Handy–Bessis bounds for the potential 2/r − 0.5r⁴ inside a hard wall at r = 2 (three dimensions, ℓ = 0)

A particle in three dimensions has H = p² + V(r) inside a hard wall at r = 2, with V = 2/r − 0.5r⁴ and ħ = 2m = 1. Its angular momentum is ℓ = 0. Bound the lowest level of this sector, E₀.

Bounds, including derived ones, are rounded outwards (lower ones down, upper ones up). Widths and widening factors come from the printed numbers.

The reduced radial function u obeys −u″ + Uu = Eu, with U = V, and vanishes at the origin like r. The lowest state has no node, so μₜ = ∫rᵗ Gu dr, with G = r, are the moments of a positive measure. For a test function Gh, (H − E)Gh = GR with
  R = −h″ − 2r⁻¹h′ + (−0.5r⁴ + 2r⁻¹ − E)h.
At E = E₀, ∫GRu dr = −σh(2), where σ = r |u′| at r = 2. Taking h = rᵗ gives
  −0.5μₜ₊₄ − Eμₜ + 2μₜ₋₁ − t(t + 1)μₜ₋₂ + σ·2ᵗ = 0
With μ₀ = 1, in terms of E, μ₁, μ₋₁, μ₂, μ₃ and μ₄,
  σ = E − 2μ₋₁ + 0.5μ₄
  μ₅ = 4 + 4E − 2Eμ₁ − 12μ₋₁ + 2μ₄
  μ₆ = −12 + 8E + 4μ₁ − 16μ₋₁ − 2Eμ₂ + 4μ₄
  μ₇ = 16E − 24μ₁ − 32μ₋₁ + 4μ₂ − 2Eμ₃ + 8μ₄

Their Hankel matrix must be positive, also when weighted by 2r⁻¹ − 1. For instance,
  μ₃μ₅ − μ₄² = 4μ₃ + 4Eμ₃ − 2Eμ₁μ₃ + 2μ₃μ₄ − 12μ₃μ₋₁ − μ₄² ≥ 0
  μ₄μ₆ − μ₅² = −16 − 32E − 16E² + 16Eμ₁ + 16E²μ₁ − 28μ₄ − 8Eμ₄ + 96μ₋₁ + 96Eμ₋₁ − 4E²μ₁² + 4μ₁μ₄ + 8Eμ₁μ₄ − 48Eμ₁μ₋₁ − 2Eμ₂μ₄ + 32μ₄μ₋₁ − 144μ₋₁² ≥ 0
Where that fails, some h has R > 0 and is not negative at a wall, which the integral above forbids at E₀. At E = 2.4,
  h = −r² + r + 2.01
  h′ = −2r + 1
  h″ = −2
  R = 0.5r⁶ − 0.5r⁵ − 1.005r⁴ + 2.4r² − 4.4r + 3.176 + 2.02r⁻¹
R is positive for 0 < r < 2, with minimum 0.082 at r ≈ 1.56. As h > 0 too, the local energy E + R/h exceeds E, and E₀ > 2.4 (Barta).
At E = 3.4,
  h = r⁶ − 5r⁵ + 9.8r⁴ − 11.57r³ + 2.4r² + 6.94r + 8.283
  h′ = 6r⁵ − 25r⁴ + 39.2r³ − 34.71r² + 4.8r + 6.94
  h″ = 30r⁴ − 100r³ + 117.6r² − 69.42r + 4.8
  R = −0.5r¹⁰ + 2.5r⁹ − 4.9r⁸ + 5.785r⁷ − 4.6r⁶ + 15.53r⁵ − 89.4615r⁴ + 208.938r³ − 227.3r² + 120.044r − 28.6822 + 2.686r⁻¹
R is positive for 0 < r < 2, with minimum 0.020 at r ≈ 0.935. Also h > 0, so E₀ > 3.4.
At E = 4.3,
  h = −r⁴ + 4r³ − 2.5r² − 2.4r − 1.1
  h′ = −4r³ + 12r² − 5r − 2.4
  h″ = −12r² + 24r − 5
  R = 0.5r⁸ − 2r⁷ + 1.25r⁶ + 1.2r⁵ + 4.85r⁴ − 19.2r³ + 38.75r² − 42.68r + 14.93 + 2.6r⁻¹
R is positive for 0 < r < 2, with minimum 0.097 at r ≈ 1.08. Here h(2) = 0.1, and h changes sign at r ≈ 1.97. Kept only where h < 0, so that hR < 0, the test function is a trial state of energy below E, so E₀ < 4.3.
At E = 3.45,
  h = −r⁶ + 5r⁵ − 9.7r⁴ + 10.9r³ − 1.1r² − 8.12r − 7.356
  h′ = −6r⁵ + 25r⁴ − 38.8r³ + 32.7r² − 2.2r − 8.12
  h″ = −30r⁴ + 100r³ − 116.4r² + 65.4r − 2.2
  R = 0.5r¹⁰ − 2.5r⁹ + 4.85r⁸ − 5.45r⁷ + 4r⁶ − 15.19r⁵ + 89.143r⁴ − 207.005r³ + 219.595r² − 104.986r + 15.7382 + 1.528r⁻¹
R is positive for 0 < r < 2, with minimum 0.013 at r ≈ 1.31. Here h(2) = 0.004, and h changes sign just inside the wall, so E₀ < 3.45.
The table has the best bounds found as more moments are used, each with an exactly checked h. Diagonalization guides the search for E. The interval's width is relative to the first excitation energy in this sector, E₁ − E₀ ≈ 8.06.

moments up to | matrix size | E₀ | width | seconds
r⁴ | 3 | ≥ −7.1 | — | 0.03
r⁶ | 4 | ≥ 2.6 | — | 0.03
r⁸ | 5 | [3.13, 4.1] | 0.12 | 0.03
r¹⁰ | 6 | [3.409, 3.442] | 0.0041 | 0.04
r¹² | 7 | [3.417, 3.4288] | 0.0015 | 0.04
r¹⁴ | 8 | [3.42436, 3.42474] | 4.7×10⁻⁵ | 0.06
r¹⁶ | 9 | [3.424561, 3.424610] | 6.1×10⁻⁶ | 0.07
r²⁰ | 11 | [3.42457995, 3.42458004] | 1.1×10⁻⁸ | 0.1

With moments up to r⁸: leaving out the matrix weighted by 2r⁻¹ − 1 widens the interval to [2.97, 4.2], by a factor of 1.3.

E₀ is concave in the coefficient of r⁴ in V, with slope ⟨r⁴⟩. The same method gives E₀ ≥ 3.1231876 at −0.6 and E₀ ≥ 3.7116599 at −0.4. The chords to E₀ ≤ 3.42458004 at −0.5 put ⟨r⁴⟩ in [2.87, 3.02], and diagonalization gives 2.94.

Let E* be the lowest level for ℓ = 1. With test functions r² h, and now μₜ = ∫rᵗ r² u dr and σ = r² |u′| at r = 2,
  R = −h″ − 4r⁻¹h′ + (−0.5r⁴ + 2r⁻¹ − E)h
  −0.5μₜ₊₄ − Eμₜ + 2μₜ₋₁ − t(t + 3)μₜ₋₂ + σ·2ᵗ = 0
  σ = E − 2μ₋₁ + 0.5μ₄
  μ₅ = 4 + 4E − 2Eμ₁ − 16μ₋₁ + 2μ₄
  μ₆ = −20 + 8E + 4μ₁ − 16μ₋₁ − 2Eμ₂ + 4μ₄
At E = 5.04,
  h = r⁴ − 4.4r³ + 5.2r² − 3.8r + 6.006
  h′ = 4r³ − 13.2r² + 10.4r − 3.8
  h″ = 12r² − 26.4r + 10.4
  R = −0.5r⁸ + 2.2r⁷ − 2.6r⁶ + 1.9r⁵ − 8.043r⁴ + 24.176r³ − 63.008r² + 108.752r − 89.87024 + 27.212r⁻¹
R is positive for 0 < r < 2, with minimum 0.037 at r ≈ 1.60. Also h > 0, so E* > 5.04.
At E = 5.6,
  h = −r⁴ + 3r³ + r² − 3.5r − 4.97
  h′ = −4r³ + 9r² + 2r − 3.5
  h″ = −12r² + 18r + 2
  R = 0.5r⁸ − 1.5r⁷ − 0.5r⁶ + 1.75r⁵ + 8.085r⁴ − 18.8r³ + 28.4r² − 32.4r + 10.832 + 4.06r⁻¹
R is positive for 0 < r < 2, with minimum 0.11 at r ≈ 1.15. Here h(2) = 0.03, and h changes sign just inside the wall, so E* < 5.6.
Moments up to r²⁰ put E* in [5.20590385, 5.20590390], and E* − E₀ in [1.78132381, 1.78132395].